Do 5dσ and 5gσ cross in SN²²⁺?

An electron in ℝ³ has H = −½Δ − 16/r_A − 7/r_B in atomic units, with A and B fixed R apart. In ξ = (r_A+r_B)/R and η = (r_B−r_A)/R, the level 5dσ has axial angular momentum m = 0, 2 nodes in ξ and 2 nodes in η, and 5gσ has m = 0, no node in ξ and 4 nodes in η (the names are those of the united atom). Are their energies E(R) ever equal?

Bounds are rounded outwards (lower ones down, upper ones up). The column "apart by at least" and the percentage come from the printed bounds.

5dσ starts from charge 23's 5d as −529/50 − 9.028R². 3sσ, 4pσ and 5dσ never cross, so at large R they end at −128/9 (n = 3 on A), −8 (n = 4 on A) and −128/25 (n = 5 on A), 5dσ with parabolic numbers n₁ = 2, n₂ = 2. There it is about −128/25 − 7/R.
5gσ starts from charge 23's 5g as −529/50 − 1.368R². 1sσ, 2pσ, 3dσ, 4fσ and 5gσ never cross, so at large R they end at −128 (n = 1 on A), −32 (n = 2 on A), −49/2 (n = 1 on B), −128/9 (n = 3 on A) and −8 (n = 4 on A), 5gσ with parabolic numbers n₁ = 0, n₂ = 3. There it is about −8 − 7/R − 63/(8R²).
These series put 5dσ lower at small R and 5gσ lower at large R.

With E = −2p²/R², 2r_Ar_B(H−E) is the sum of X = −∂(ξ²−1)∂ + p²(ξ²−1) − 23Rξ on ξ > 1 and Y = −∂(1−η²)∂ + p²(1−η²) − 9Rη on |η| < 1. 5dσ pairs X's third eigenvalue α with Y's third β, and 5gσ the lowest with the fifth. As α + β grows with p and vanishes at the level, a level is above a trial energy exactly when its α + β > 0 there. On Laguerre and Legendre series, X and Y are diagonal plus a sum of squares. Dropping the squares beyond a cut gives exact floors under α and β, and zeroing the coefficients beyond it gives ceilings.
At R = 0.6 and p = 1.45, 5dσ has α ≤ −7.9 and β ≤ 7.7, so α + β ≤ −0.2; 5gσ has α ≥ −20.4 and β ≥ 21.2, so α + β ≥ 0.8. So 5dσ < −2(1.45/0.6)² < 5gσ.
At R = 1 and p = 2.4, 5dσ has α ≥ −9 and β ≥ 10, so α + β ≥ 1; 5gσ has α ≤ −24.9 and β ≤ 23.4, so α + β ≤ −1.5. So 5gσ < −2(2.4/1)² < 5dσ.
Hence they cross between 0.6 and 1. At 1, cuts at N Laguerre and L Legendre terms give:
N | L | 5gσ | 5dσ | apart by at least | time
4 | 6 | [−14.6, −12.4] | [−10.9, −10.6] | 1.5 | 10 ms
4 | 8 | [−12.88, −12.82] | [−10.77, −10.69] | 2.05 | 10 ms

Bisecting [0.6, 1], with cuts that enclose each level to 1/30 of their difference before rounding:
R | 5dσ | 5gσ | lower | N, L (each the larger of the two levels')
0.8 | [−11.35, −11.34] | [−11.78, −11.76] | 5gσ | 5, 8
0.7 | [−11.64, −11.63] | [−11.42, −11.41] | 5dσ | 5, 8
0.75 | [−11.495, −11.493] | [−11.579, −11.578] | 5gσ | 5, 9
0.72 | [−11.58, −11.57] | [−11.48, −11.47] | 5dσ | 5, 9
0.74 | [−11.523, −11.522] | [−11.544, −11.543] | 5gσ | 5, 9
0.73 | [−11.552, −11.550] | [−11.510, −11.509] | 5dσ | 5, 9
0.735 | [−11.5364, −11.5362] | [−11.5267, −11.5265] | 5dσ | 5, 9
0.738 | [−11.5279, −11.5277] | [−11.5369, −11.5366] | 5gσ | 5, 9
0.736 | [−11.5335, −11.5334] | [−11.5300, −11.5299] | 5dσ | 6, 10
A crossing lies in [0.736, 0.738], a range of 0.27%. The product RE falls as R grows, by the virial theorem, so the energy there is between 0.738×(−11.528)/0.736 ≥ −11.560 and 0.736×(−11.533)/0.738 ≤ −11.501, using long cuts for 5dσ's floor at 0.738 and its ceiling at 0.736.

There, uncertified, 5dσ has kinetic energy 9.44, ⟨ξ⟩ = 2.25 and ⟨η⟩ = −0.34 in its eigenfunctions of X and Y, and 5gσ has 14.02, 2.36 and −0.08, so the slopes differ by 4.58/0.736 ≈ 6.2. Both have m = 0, yet the non-crossing rule fails, because α is a further conserved quantity: about −8.51 for 5dσ and −21.8 for 5gσ.

Since RE falls, on a stretch [x, y] the difference 5dσ − 5gσ is at least (y × 5dσ's floor at y − x × 5gσ's ceiling at x)/y:
on [1.41, 2], (1.41×15.2 − 2×8.4)/2 ≥ 2.31;
on [1.1, 1.41], (1.1×13.4 − 1.41×9.6)/1.41 ≥ 0.853;
on [1, 1.1], (1×12.8 − 1.1×10.5)/1.1 ≥ 1.13.
That excludes a crossing from 1 to 2.